Three proposed lower bounds for masses 9, 1 and 1 and charges −1, −1/2 and 8

In the 3D continuum (ħ = 1), three particles with masses 9, 1 and 1 and charges −1, −1/2 and 8 have
H = p₁²/18 + p₂²/2 + p₃²/2 + 1/(2r₁₂) − 8/r₁₃ − 4/r₂₃.
E is the bottom of the spectrum at zero total momentum, with no exchange symmetry imposed.
Test these claims.
(a) With reduced masses 0.9 and 1/2, the cross term p₁·p₂ vanishes for s orbitals and the repulsion is positive, so E ≥ −28.8 − 4.
(b) Give each attracted particle half of p₃²/2, for reduced masses 18/11 and 2/3, and drop the repulsion: E ≥ −(18/11)·8²/2 − (2/3)·4²/2.
(c) With reduced masses the bare state is exp(−7.2r₁₃ − 2r₂₃), where ⟨r₁₂⟩ ≤ 0.7861. Bazley's projection gives E ≥ −32.8 + min((1/2)/0.7861, 3).

Final and intermediate bounds are rounded outwards (lower ones down, upper ones up), with their coefficients rounded in the safe direction and the masses around a fixed centre up. Gaps come from the printed bounds.

1. A trial state. Any state's mean energy bounds E from above. Put r₁₂ = x + y, r₁₃ = x + z, r₂₃ = y + z, with volume r₁₂r₁₃r₂₃ dx dy dz. For the weight exp(−αx − βy − γz), let Π = αβγ. In units of 1/Π³, the overlap (the integral of 1) is 2(α + β + γ)(αβ + αγ + βγ) − 4Π, and the integral of 1/r₁₂ is 2α²β² + (α + β + γ)Π. By parts, ψ = e^(−F) has ⟨p²⟩ = ⟨∇²F⟩/2. Take ψ = exp(−r₁₂ − 4r₁₃ − r₂₃/2).
ψ² has (α, β, γ) = (10, 3, 9), Π = 270 and overlap 2·22·147 − 4·270 = 5388. 1/r₁₂ gives 2·30² + 5940 = 7740, 1/r₁₃ gives 2·90² + 5940 = 22140 and 1/r₂₃ gives 2·27² + 5940 = 7398.
Then p₁² gives 7740 + 4·22140 = 96300, p₂² gives 7740 + (1/2)·7398 = 11439 and p₃² gives 4·22140 + (1/2)·7398 = 92259. The kinetic energy is (1/18)·96300 + (1/2)·11439 + (1/2)·92259 = 57199 and the net attraction is −(1/2)·7740 + 8·22140 + 4·7398 = 202842.
Multiplying the exponents by λ gives ⟨H⟩ ≤ 10.6160λ² − 37.6469λ. At λ ≈ 1.773, E ≤ −37.6469²/(4·10.6160) ≤ −33.376.

2. A bound that holds. Since p₃² = (p₁ + p₂)² = 3p₁²/8 − 0.6p₂² + 1.6((5/8)p₁ + p₂)², the kinetic energy is at least that of masses 2.06 and 5/2 around a fixed centre. Without 1/(2r₁₂) the ground state is exp(−16.48r₁₃ − 10r₂₃), at −65.92 − 20 = −85.92, and the next level is 15 higher. The bare ground state has ⟨r₁₂⟩ = 3/32.96 + 3/20 − (3·16.48² + 7·16.48·10 + 3·10²)/(2·26.48³) ≤ 0.1800, so by Cauchy–Schwarz 1/(2r₁₂) is at least (1/2)/0.1800 times its projector. That lifts this one state and leaves the next level where it is.
E ≥ −85.92 + min((1/2)/0.1800, 15) = −18707/225 ≥ −83.143.

3. The claims.
(a) comes to −32.8, and is false: the trial state lies at least 0.576 below it. The term p₁·p₂ takes both signs, and a correlated state can make it negative.
(b) comes to −57.697 (rounded down), and is sound. The two atoms don't commute, but a sum of operators is at least the sum of their minima.
(c) comes to −32.164 (rounded down), and is false: the trial state lies at least 1.212 below it. That state isn't an eigenfunction without repulsion. The term p₁·p₂ takes both signs, and a correlated state can make it negative.

Result: −57.697 ≤ E ≤ −33.376. Relative to the trial state's total binding, 33.376, the gaps are 149% (Bazley) and 72.9% (claim (b)).